Sums of squares for a spin-½ chain with XZ, ZX, YY and X terms

Each site n ∈ ℤ has a spin ½, with Pauli matrices Xₙ, Yₙ, Zₙ, and

H = Σₙ [−XₙZₙ₊₁ − ZₙXₙ₊₁ + 0.5 YₙYₙ₊₁ + Xₙ].

Bound the ground-state energy per site, e, by writing H as a constant plus squares.

Bounds are rounded outwards (lower ones down, upper ones up). Gaps come from the printed numbers.

Term by term, e ≥ −3.5. Anticommuting terms do better, with a term shared among its translates where that helps: (−X₁Z₂ + 0.5Y₂Y₃ + X₂)² = 2.25 and (−0.5Z₁X₂ − 0.5Z₂X₃)² = 0.5, so e ≥ −1.5 − √0.5 ≥ −2.208.

A square A†A has a nonnegative mean, and a Pauli string's lies in [−1, 1]. Write ≃ for equality once summed over translates.
A = 2 + 4X₂ − Z₃ + iX₁Y₂ + 2iY₂X₃ + Y₂Y₃ has A†A = 27 + 16X₂ − 8X₁Z₂ − 8X₂Z₃ + 8Y₂Y₃ − 16Z₂X₃ + 4X₁X₃ ≃ 27 + 16X₁ − 16X₁Z₂ + 8Y₁Y₂ − 16Z₁X₂ + 4X₁X₃.
The summand of H is then ≃ 0.0625 A†A − 1.6875 − 0.25 X₁X₃, so e ≥ −1.6875 − 0.25 = −1.9375.

A better choice:
B = 9 − 2Z₁ + 12X₂ + 3iY₃ − 2X₁Z₂ + 9iY₂X₃ + 5iZ₂Y₃ has B†B = 348 − 36Z₁ + 216X₂ + 30Z₂ − 36X₁Z₂ − 48Z₁X₂ − 90X₂Z₃ + 120Y₂Y₃ − 216Z₂X₃ − 36X₁X₂X₃ ≃ 348 + 216X₁ − 6Z₁ − 126X₁Z₂ + 120Y₁Y₂ − 264Z₁X₂ − 36X₁X₂X₃.
C = 9 + 4X₂ + 2Z₂ − 2iY₄ − 3X₁Z₂ − 5X₂Z₃ + Y₂Y₃ − 4iY₃X₄ − 3iZ₃Y₄ has C†C = 165 − 12X₁ + 72X₂ + 36Z₂ − 28Z₃ − 54X₁Z₂ − 90X₂Z₃ + 18Y₂Y₃ − 10Z₂X₃ − 24X₃Z₄ + 40X₂X₃X₄ + 6Y₂X₃Y₄ ≃ 165 + 60X₁ + 8Z₁ − 168X₁Z₂ + 18Y₁Y₂ − 10Z₁X₂ + 40X₁X₂X₃ + 6Y₁X₂Y₃.
The summand of H is then ≃ 0.00367 B†B + 0.0032 C†C − 1.80516 + 0.01528 X₁ − 0.00358 Z₁ + 0.00002 X₁Z₂ + 0.002 Y₁Y₂ + 0.00088 Z₁X₂ + 0.00412 X₁X₂X₃ − 0.0192 Y₁X₂Y₃, so e ≥ −1.85024, after subtracting the sizes of the leftover strings.

A better choice:
D = 7 + X₁ − Z₁ + 2X₂ − 5X₁Z₂ + 5Y₁Y₂ − 6Z₁X₂ has D†D = 141 + 14X₁ − 38Z₁ + 40X₂ − 10Z₂ + 4X₁X₂ − 130X₁Z₂ + 130Y₁Y₂ − 138Z₁X₂ ≃ 141 + 54X₁ − 48Z₁ + 4X₁X₂ − 130X₁Z₂ + 130Y₁Y₂ − 138Z₁X₂.
E = 5 − Z₁ + 7X₂ + iY₃ − X₁Z₂ + 5iY₂X₃ + 2iZ₂Y₃ has E†E = 106 − 10Z₁ + 70X₂ + 4Z₂ − 10X₁Z₂ − 14Z₁X₂ − 20X₂Z₃ + 28Y₂Y₃ − 70Z₂X₃ − 10X₁X₂X₃ ≃ 106 + 70X₁ − 6Z₁ − 30X₁Z₂ + 28Y₁Y₂ − 84Z₁X₂ − 10X₁X₂X₃.
F = 11 + 6X₂ + 4Z₂ − 2iY₄ − 3X₁Z₂ − 4X₂Z₃ − 3iY₃X₄ − 3iZ₃Y₄ has F†F = 220 − 24X₁ + 132X₂ + 88Z₂ − 36Z₃ − 66X₁Z₂ − 88X₂Z₃ − 18X₃Z₄ + 24X₂X₃X₄ ≃ 220 + 108X₁ + 52Z₁ − 172X₁Z₂ + 24X₁X₂X₃.
The summand of H is then ≃ 0.002 D†D + 0.0084 E†E + 0.00281 F†F − 1.7906 + 0.00052 X₁ + 0.00028 Z₁ − 0.008 X₁X₂ − 0.00468 X₁Z₂ + 0.0048 Y₁Y₂ − 0.0184 Z₁X₂ + 0.01656 X₁X₂X₃, so e ≥ −1.84384, after subtracting the sizes of the leftover strings.

Matrix-product states of bond dimension χ give e ≤ −1.794357 (χ = 2) and −1.794427 (χ = 4 to 32). From its unrounded means, the best has ⟨D†D⟩ = 2.1, ⟨E†E⟩ = 1.2 and ⟨F†F⟩ = 1.97. With their weights these contribute 0.0042 + 0.0101 + 0.0055 = 0.0198 to its excess of about 0.0494 over −1.84384, and the leftover strings the rest. The best product state found has −1.760173, which puts the correlation energy at about 0.034254. Gaps to −1.794427 below are fractions of that.

A semidefinite program finds the best squares built from all strings, of limited length, in a window of sites, with leftover terms of H bounded by their size:

most factors | most sites spanned | window | strings | e ≥ | gap | time
1 | 1 | 4 | 13 | −2.50001 | 21× | 0.01 s
1 | 1 | 12 | 37 | −2.50001 | 21× | 0.02 s
2 | 2 | 4 | 40 | −1.7988 | 13% | 0.02 s
2 | 2 | 10 | 112 | −1.794497 | 0.20% | 0.3 s
2 | 3 | 6 | 100 | −1.79487 | 1.3% | 0.2 s
3 | 3 | 4 | 112 | −1.7988 | 13% | 0.1 s
3 | 3 | 6 | 208 | −1.79487 | 1.3% | 2 s
2 | 3 | 10 | 184 | −1.794438 | 0.032% | 2 s

So −1.794438 ≤ e ≤ −1.794427. The lower bound comes from the row (2, 3, 10), by a separate certificate that is not printed. The row (2, 2, 10) falls from −1.794497 to −1.79501 when the squares may not use Yₙ anywhere, −1.79466 without ZₙZₙ₊₁, −1.79464 without Zₙ, −1.79461 without Xₙ, −1.79457 without XₙXₙ₊₁, −1.794527 without YₙZₙ₊₁, −1.794527 without ZₙYₙ₊₁ and −1.794513 without the identity. Other strings, which it uses no more than these, were not tested.

uncertified mean | best row's optimum | trial state
XₙZₙ₊₁ | 0.545 | 0.545
ZₙXₙ₊₁ | 0.545 | 0.545
YₙYₙ₊₁ | 0.142 | 0.142
Xₙ | −0.776 | −0.776
Zₙ | −0.591 | −0.591
XₙXₙ₊₁ | 0.557 | 0.557
XₙXₙ₊₁Xₙ₊₂ | −0.409 | −0.409